Certified correlations of the spin-½ Heisenberg chain of linked pentagons

Each cell n ∈ ℤ has spins aₙ, bₙ, cₙ, dₙ and fₙ of length ½ (ħ = 1), and

H = Σₙ [−aₙ·bₙ − bₙ·dₙ − dₙ·fₙ − aₙ·cₙ − cₙ·fₙ + fₙ·aₙ₊₁].

Bound the mean of O = aₙ·cₙ, averaged over n, in every ground state, and then other correlations.

Bounds, including those on probabilities, are rounded outwards (lower ones down, upper ones up). Widths and probabilities come from the printed bounds.

The spectrum of O runs from −0.75 to 0.25. A matrix-product state of bond dimension χ = 48 has energy at most U = −1.6689 per cell. A ground state of H is a trial state for H + tΣₙO, so if that operator's energy is at least L(t), then t⟨O⟩ ≥ L(t) − U.

For t = 1, that operator is the sum of the translates of

K = −a₂·b₂ − b₂·d₂ − d₂·f₂ − c₂·f₂ + 0.25 f₁·a₂ + 0.75 f₂·a₃.

The sectors of K begin at −1.302 for total spin ½, −1.493 for 3/2, −1.309 for 5/2 and −0.75 for 7/2. So ⟨O⟩ ≥ (−1.493 + 1.6689)/1 ≥ 0.175.

Averaged over translations, any state's density matrix on the consecutive sites c₁, d₁, f₁, a₂, b₂, c₂, d₂, f₂, a₃, b₃, c₃ (written c₁…c₃) has equal marginals on its first and last six spins. Minimizing the energy over all such matrices, at round values of t picked with hindsight from the optimization below, gives:

t | L(t) | ⟨O⟩
−10 | −4.144 | ≤ 0.248
−5 | −2.902 | ≤ 0.247
−2 | −2.166 | ≤ 0.249
0.5 | −1.579 | ≥ 0.179
1 | −1.477 | ≥ 0.191
2 | −1.647 | ≥ 0.010

With t optimized for each side, and shown rounded, the interval closes as follows. Each row rests on separate certificates, which are not printed. At infinite t, H drops out, which leaves a bound on O alone, such as an end of its spectrum. Widths are fractions of the operator's spectral range.

best cluster tried of each length, by L(0) | L(0) | best t (lower, upper) | ⟨O⟩ | width | time
a₁…a₂ | −1.765 | 1.19, −∞ | 0.161 to 0.25 | 8.9% | 0.04 s
f₁…a₃ | −1.705 | 0.97, −20 | 0.176 to 0.25 | 7.4% | 0.06 s
d₁…a₃ | −1.703 | 1.03, −11 | 0.180 to 0.25 | 7.0% | 0.09 s
a₁…d₂ | −1.701 | 1.05, −8.0 | 0.186 to 0.249 | 6.3% | 0.2 s
a₁…f₂ | −1.701 | 1.05, −7.8 | 0.186 to 0.249 | 6.3% | 0.4 s
c₁…c₃ | −1.690 | 0.91, −4.1 | 0.192 to 0.247 | 5.5% | 2 s

Without any U, c₁…c₃ allows −0.75 to 0.25; with U = −1.49999 (χ = 1), 0.048 to 0.25; with U = −1.646 (χ = 2), 0.169 to 0.25; with U = −1.6602 (χ = 4), 0.183 to 0.249; with U = −1.6666 (χ = 8), 0.190 to 0.248.

The same method bounds other means. The last two columns, from the density matrix that gives L(0) and from the trial state, are uncertified.

operator | spectral range | proved on c₁…c₃ | width | at L(0) | trial state
aₙ·bₙ | 1 | 0.198 to 0.248 | 5.0% | 0.231 | 0.228
bₙ·dₙ | 1 | 0.223 to 0.25 | 2.7% | 0.248 | 0.246
aₙ·cₙ | 1 | 0.192 to 0.247 | 5.5% | 0.228 | 0.225
fₙ·aₙ₊₁ | 1 | −0.592 to −0.445 | 15% | −0.523 | −0.518
bₙ·cₙ | 1 | 0.216 to 0.25 | 3.4% | 0.249 | 0.248
dₙ·aₙ₊₁ | 1 | −0.386 to −0.216 | 17% | −0.303 | −0.288
aₙ·dₙ | 1 | 0.170 to 0.244 | 7.4% | 0.220 | 0.211
cₙ·aₙ₊₁ | 1 | −0.382 to −0.210 | 17% | −0.297 | −0.280
dₙ·bₙ₊₁ | 1 | −0.463 to −0.244 | 22% | −0.361 | −0.321

These averages over n have consequences. The spins fₙ and aₙ₊₁ are entangled for at least some n, as −0.445 < −0.25, the limit for separable states, and form a singlet with mean probability 69.5 to 84.2%.